Ising model on the honeycomb lattice, with J₁, J₃, J₄ and J₅

The infinite honeycomb lattice consists of the integer points (x, y) with x − y not divisible by 3, with metric R² = x² + xy + y². Each site has a spin σ = ±1, and H = Σ J σᵢσⱼ, counting each pair once, with couplings labelled by symmetry class.

class | R² | example | pairs per site
1 | 1 | (1,0) to (0,1) | 3/2
3 | 4 | (−1,0) to (1,0) | 3/2
4 | 7 | (−2,0) to (0,1) | 3
5 | 9 | (−2,0) to (1,0) | 3

Bound the ground-state energy per site, E₀, for (J₁, J₃, J₄, J₅) = (5, 2, −1, 1), (−20, 5, 7, −3), (6, 1, 5, 7) and (−3, 1, 1, 1).

With spatial averages C = ⟨σᵢσⱼ⟩, the energy per site is E = (3/2)J₁C₁ + (3/2)J₃C₃ + 3J₄C₄ + 3J₅C₅. An inequality that holds in every state of a small cluster can be averaged over all the cluster's symmetry images. That makes it a linear constraint on these moments in any configuration, periodic or not. Below, a, b, c, … are the values on a cluster's sites, in order, and brackets give the classes of their pairs. Each step adds a constraint that the last optimum violates, and minimizes E again. The steps were picked from a wider search, with the final certificate known.

For (5, 2, −1, 1), E = (15/2)C₁ + 3C₃ − 3C₄ + 3C₅. Term by term, E ≥ −33/2 at the moments (C₁, C₃, C₄, C₅) = (−1, −1, 1, −1).
On the straight row a (−1,0), b (1,0), c (2,0) [bc in class 1; ab in 3; ac in 5], ⟨(a+b+c)²⟩ = 3 + 2C₁ + 2C₃ + 2C₅ ≥ 1, as the sum is odd, so L₁ = 1 + C₁ + C₃ + C₅ ≥ 0. It was −2 at the last optimum; now linear programming gives E ≥ −21/2 at (−1, −1, 1, 1).
On the triangle a (−2,0), b (1,0), c (0,1) [bc in 1; ac in 4; ab in 5], (b+c−a)² ≥ 1 gives L₂ = 1 + C₁ − C₄ − C₅ ≥ 0. It was −2, but (−1, 1, 1, −1) still reaches −21/2.
On (0,1), (3,1), (0,4) [all pairs in class 5], (a+b+c)² ≥ 1 gives L₃ = 1 + 3C₅ ≥ 0. It was −2; now E ≥ −17/2 at (−1, 1/3, 1/3, −1/3).
On the parallelogram a (2,0), b (−1,1), c (0,1), d (1,0) [bc, cd, da in 1; ab in 4], one of a = b, b ≠ c, c ≠ d, d ≠ a must fail. Their failure rates obey (1 − C₄)/2 + 3(1 + C₁)/2 ≥ 1, or L₄ = 2 + 3C₁ − C₄ ≥ 0. It was −4/3; now E ≥ −15/2 at (−1/3, −1/3, 1, −1/3).
On a (1,0), b (0,−2), c (−1,1), d (2,0) [da in 1; ab, bc, cd in 4], one of a = b, b = c, c = d, d ≠ a must fail. Their failure rates obey 3(1 − C₄)/2 + (1 + C₁)/2 ≥ 1, or L₅ = 2 + C₁ − 3C₄ ≥ 0. It was −4/3; now E ≥ −27/4 at (−1/2, −1/2, 1/2, 0).
On a (1,0), b (2,0), c (−1,1), d (0,2), e (1,2) [ab, de in 1; ac, ad, be, cd in a further class 2, with R² = 3; ae, bd in 3; bc, ce in 4], ⟨(a+b−c+d+e)²⟩ = 5 + 4C₁ + 4C₃ − 4C₄ ≥ 1, so L₆ = 1 + C₁ + C₃ − C₄ ≥ 0. It was −1/2; now E ≥ −13/2 at (−5/9, −1/9, 1/3, −1/3).
The certificate is E + 13/2 = (3/2)L₁ + (1/2)L₃ + (3/2)L₄ + (3/2)L₆, in which no term is negative. From above, a search of periodic cells suggests σ = −1 only at (0,−1), (2,0), (−1,1), (0,1), (1,2), (1,3), with periods (3,−3), (3,3) (12-site cell). Per cell 14 of 18, 10 of 18, 12 of 36 and 24 of 36 pairs are antiparallel, which matches the optimum, so E₀ = −13/2.
Relative to the ordering energy (a uniformly random configuration’s energy minus this one’s), 13/2, the gap went 154%, 62%, 62%, 31%, 15%, 3.8%, 0, and dropping one constraint reopens it to 31% (L₁), 3.8% (L₃), 31% (L₄) or 3.8% (L₆). For general couplings the multipliers are (J₁ + 2J₃ + 6J₄)/2 on L₁, (6J₅ − J₁ − 2J₃ − 6J₄)/6 on L₃, (J₁ − J₃)/2 on L₄ and (J₃ − J₁ − 6J₄)/2 on L₆. Varying J₅ alone, the proof holds for J₅ ≥ 1/2. Below 1/2 the structure is beaten by σ = −1 only where x − y ≡ 1 mod 3 (2-site cell), with moments (−1, −1, −1, 1).

For (−20, 5, 7, −3), E = −30C₁ + (15/2)C₃ + 21C₄ − 9C₅. With L₁ to L₆, E ≥ −135/2 at (1, −1, −1, 1).
On the sites of L₂, (a−b+c)² ≥ 1 gives L₇ = 1 − C₁ + C₄ − C₅ ≥ 0. It was −2; now E ≥ −83/2 at (1, −1, −1/3, −1/3).
On (−1,0), (2,0), (0,2) [bc in 3; ac in 4; ab in 5], (a+b+c)² ≥ 1 gives L₈ = 1 + C₃ + C₄ + C₅ ≥ 0. It was −2/3; now E ≥ −75/2 at (1, −1, 0, 0).
On the sites of L₁, (a+b−c)² ≥ 1 gives L₉ = 1 − C₁ + C₃ − C₅ ≥ 0. It was −1; now E ≥ −73/2 at (1, −1/3, −1/3, −1/3).
On a (1,−1), b (1,0), c (2,0), d (−1,1), e (0,2) [ab, bc in 1; ac, bd, be, de in 2; ad, ce in 3; ae, cd in 4], ⟨(a−b+c+d+e)²⟩ = 5 − 4C₁ + 4C₃ + 4C₄ ≥ 1, so L₁₀ = 1 − C₁ + C₃ + C₄ ≥ 0. It was −2/3; now E ≥ −63/2 at (1, 1/3, −1/3, −1/3).
On a (1,0), b (2,0), c (0,1), d (3,1), e (1,3) [ab, ac in 1; bc, bd in 2; de in 3; ad, be, ce in 4; ae, cd in 5], ⟨(b+c+e−a−d)²⟩ = 5 − 4C₁ − 2C₃ + 6C₄ − 4C₅ ≥ 1, so L₁₁ = 2 − 2C₁ − C₃ + 3C₄ − 2C₅ ≥ 0. It was −2/3; now E ≥ −30 at (1, 0, 0, 0).
On a (1,0), b (0,1), c (2,1), d (3,1), e (0,2), add these lines, whose means follow the arrows:
  −cd − 2(ab + be) → −5C₁
  bc → C₃
  ad + de → 2C₄
  −bd → −C₅
  2ae − (ac + ce) → 0, in class 2
Over 2⁵ states the least sum is −3, so L₁₂ = 3 − 5C₁ + C₃ + 2C₄ − C₅ ≥ 0. It was −2; now E ≥ −45/2 at (1/3, −1/3, −1/3, 1/3).
The certificate is E + 45/2 = (3/4)L₇ + 6L₁₀ + (9/4)L₁₁ + (15/4)L₁₂. Take σ = −1 only where y ≡ 0, 1 mod 4 (8-site cell). Per cell 4 of 12, 8 of 12, 16 of 24 and 8 of 24 pairs are antiparallel, which matches the optimum, so E₀ = −45/2.
Relative to the ordering energy, 45/2, the gap went 200%, 84%, 67%, 62%, 40%, 33%, 0, and dropping one constraint reopens it to 11% (L₁₀), 13% (L₁₁) or 33% (L₁₂). Dropping just L₇ costs nothing. The simpler choice of σ = −1 only where x − y ≡ 1, 2, 8 mod 9 (6-site cell) has moments (1/3, −1/9, −5/9, −1/3), so the certificate's nonzero terms are L₇ = 4/9, L₁₁ = 4/9 and L₁₂ = 4/9, and it lies (3/4)·(4/9) + (9/4)·(4/9) + (15/4)·(4/9) = 3 above the lower bound.

For (6, 1, 5, 7), E = 9C₁ + (3/2)C₃ + 15C₄ + 21C₅. With L₁ to L₁₂, E ≥ −61/2 at (−1, 1/3, −1, −1/3).
On the sites of L₂, (a+b+c)² ≥ 1 gives L₁₃ = 1 + C₁ + C₄ + C₅ ≥ 0. It was −4/3; now E ≥ −35/2 at (1/9, 1/9, −7/9, −1/3).
On a (1,0), b (−1,0), c (0,2), d (3,1) [ab in 3; bc, cd, da in 4], one of a = b, b ≠ c, c ≠ d, d ≠ a must fail. Their failure rates obey (1 − C₃)/2 + 3(1 + C₄)/2 ≥ 1, or L₁₄ = 2 − C₃ + 3C₄ ≥ 0. It was −4/9; now E ≥ −17 at (0, 0, −2/3, −1/3).
On a (3,−2), b (1,0), c (2,0), d (4,0), e (0,1), f (3,1), g (1,3), add:
  be + df → 2C₁
  ab + fg − cd → C₃
  2bf + ad + cg + eg → 5C₄
  af + bd + bg + ef → 4C₅
  ce − ac → 0, in class 2
Over 2⁷ states the least sum is −4, so L₁₅ = 4 + 2C₁ + C₃ + 5C₄ + 4C₅ ≥ 0. It was −2/3; now E ≥ −95/6 at (−1/9, 1/3, −5/9, −1/3).
The certificate is E + 95/6 = (17/6)L₃ + (11/2)L₁₃ + (1/4)L₁₄ + (7/4)L₁₅. Take σ = −1 only at (0,−1), (1,−1), (−1,0), (1,0), (5,0), (−1,1), (0,1), (1,2), (0,4), with periods (3,3), (−3,6) (18-site 3×3 cell). Per cell 15 of 27, 9 of 27, 42 of 54 and 36 of 54 pairs are antiparallel, which matches the optimum, so E₀ = −95/6.
Relative to the ordering energy, 95/6, the gap went 93%, 11%, 7.4%, 0, and dropping one constraint reopens it to 36% (L₃), 18% (L₁₃), 1.1% (L₁₄) or 7.4% (L₁₅). For general couplings the multipliers are (6J₅ − 2J₁ − 3J₃ − 2J₄)/6 on L₃, (4J₁ − 3J₃ − 2J₄)/2 on L₁₃, (2J₄ − J₁ − 3J₃)/4 on L₁₄ and (3J₃ + 2J₄ − J₁)/4 on L₁₅. Varying J₃ alone, the proof holds for −4/3 ≤ J₃ ≤ 4/3. Below −4/3 the structure is beaten by σ = −1 only where x + y ≡ 0 mod 2 (4-site cell), with moments (−1/3, 1, −1/3, −1/3).

For (−3, 1, 1, 1), E = −(9/2)C₁ + (3/2)C₃ + 3C₄ + 3C₅. With L₁ to L₁₅, E ≥ −61/13 at (17/39, 1/39, −23/39, −1/3).
On a (1,0), b (0,1), c (2,1), d (3,1), e (0,2) [ab, be, cd in 1; ac, ae, ce in 2; bc in 3; ad, de in 4; bd in 5], ⟨(a−b−c+d+e)²⟩ = 5 − 6C₁ + 2C₃ + 4C₄ − 2C₅ − 2C₂ ≥ 1, so 2 − 3C₁ + C₃ + 2C₄ − C₅ − C₂ ≥ 0. On a (1,−1), b (−1,0), c (1,0), d (2,0), e (0,2) [ac, cd in 1; ab, ad, ce in 2; bc, de in 3; ae, be in 4; bd in 5], ⟨(a+b−c+d+e)²⟩ = 5 − 4C₁ + 4C₄ + 2C₅ + 2C₂ ≥ 1, so 2 − 2C₁ + 2C₄ + C₅ + C₂ ≥ 0. Adding these two cancels C₂ and leaves L₁₆ = 4 − 5C₁ + C₃ + 4C₄ ≥ 0. It was −20/39; now E ≥ −9/2 at (1/2, −1/6, −1/3, −1/3).
The certificate is E + 9/2 = (9/8)L₃ + (3/4)L₁₀ + (3/8)L₁₂ + (3/8)L₁₆. Take σ = −1 only where 4x − y ≡ 1, 2, 4, 5, 7, 8, 10, 11 mod 24 (16-site cell). Per cell 6 of 24, 14 of 24, 32 of 48 and 32 of 48 pairs are antiparallel, which matches the optimum, so E₀ = −9/2.
Relative to the ordering energy, 9/2, the gap went 4.3%, 0, and dropping one constraint reopens it to 47% (L₃), 2.2% (L₁₀), 11% (L₁₂) or 4.3% (L₁₆). As C₃ = −1/6 + (1/24)L₃ + (5/4)L₁₀ + (1/8)L₁₂ − (3/8)L₁₆, any configuration within ε of E₀ has −1/6 − ε ≤ C₃ ≤ −1/6 + (5/3)ε.

The searches whose results were kept took 0.9 s.